A wire with seven sharp bends

A hard-walled strip of width 1 has mitred corners. Its centre line comes from infinity, turns 120° left at A, runs 5, turns 150° right at B, runs 4.5, turns 75° left at C, runs 1, turns 60° left at D, runs 3, turns 60° right at E, runs 1.5, turns 30° left at F, runs 1, turns 105° right at G, and goes on for ever. Bound the eigenvalues λₙ of −∇² below the continuum's edge π².

Bounds are rounded outwards (lower ones down, upper ones up), and the sector's radius is rounded down. Gaps and binding energies come from the printed numbers.

A 30° sector of radius 3.863 fits into the outer corner at B, out to the inner corner. The first zero of J₆ is below 9.937, so λ₁ ≤ (9.937/3.863)² ≤ 6.618, which is already below the edge.

Let the two leads start 1/4 beyond the first and last inner corners. Cut each lead off. A hard wall at the cut raises the levels. A Robin wall with the coefficient κ = √(t − ε), where t is that lead's threshold, can only lower any level that lies below the energy ε. With ε at the edge, finite elements (Lehmann–Goerisch from below, Ritz from above) bracket the count:

lead kept, in widths | Robin levels ≥ | hard levels ≤ | count | time
0 | 5.828, 7.494, 8.146, 9.280, 9.954 | 5.829, 8.553, 9.263, 9.359, 10.13 | 4 | 1.1 s
1/2 | 5.828, 7.803, 8.449, 9.280, 9.953 | 5.829, 8.052, 8.810, 9.283, 10.01 | 4 | 1.1 s
3/2 | 5.828, 7.905, 8.583, 9.280, 9.949 | 5.829, 7.928, 8.624, 9.282, 9.976 | 4 | 1.1 s

Putting ε at each level gives the lower bounds below, and trial tails that decay at the rate κ give the upper ones. Binding is the edge minus the upper bound.

n | κ | lower | upper | binding/edge | gap/binding
1 | 2.01 | 5.82854 | 5.82865 | 40.9% | 0.0027%
2 | 1.396 | 7.902 | 7.919 | 19.8% | 0.87%
3 | 1.124 | 8.5985 | 8.6042 | 12.8% | 0.45%
4 | 0.7668 | 9.28113 | 9.28135 | 5.96% | 0.037%

The earlier Robin levels give the slightly better λ₂ ≥ 7.905.

By these tables, exactly four levels lie below the edge. By the same method, a lone bend has its lowest level in [9.8597, 9.8599] at 30°, [9.7195, 9.7199] at 60°, [9.5159, 9.5166] at 75°, [8.6429, 8.6454] at 105°, [7.9131, 7.9186] at 120° and [5.8233, 5.8309] at 150°. So by the upper bounds λ₁ binds 1.00 times as strongly as the sharpest bend alone. The table gives the trial probabilities (uncertified).

n | AB | BC | CD | DE | EF | FG | both ends
1 | 50.0% | 50.0% | <0.1% | <0.1% | <0.1% | <0.1% | <0.1%
2 | 50.0% | <0.1% | <0.1% | <0.1% | <0.1% | <0.1% | 50.0%
3 | <0.1% | <0.1% | <0.1% | 0.9% | 10.5% | 40.9% | 47.7%
4 | 0.2% | 34.8% | 37.6% | 26.6% | 0.5% | 0.1% | 0.2%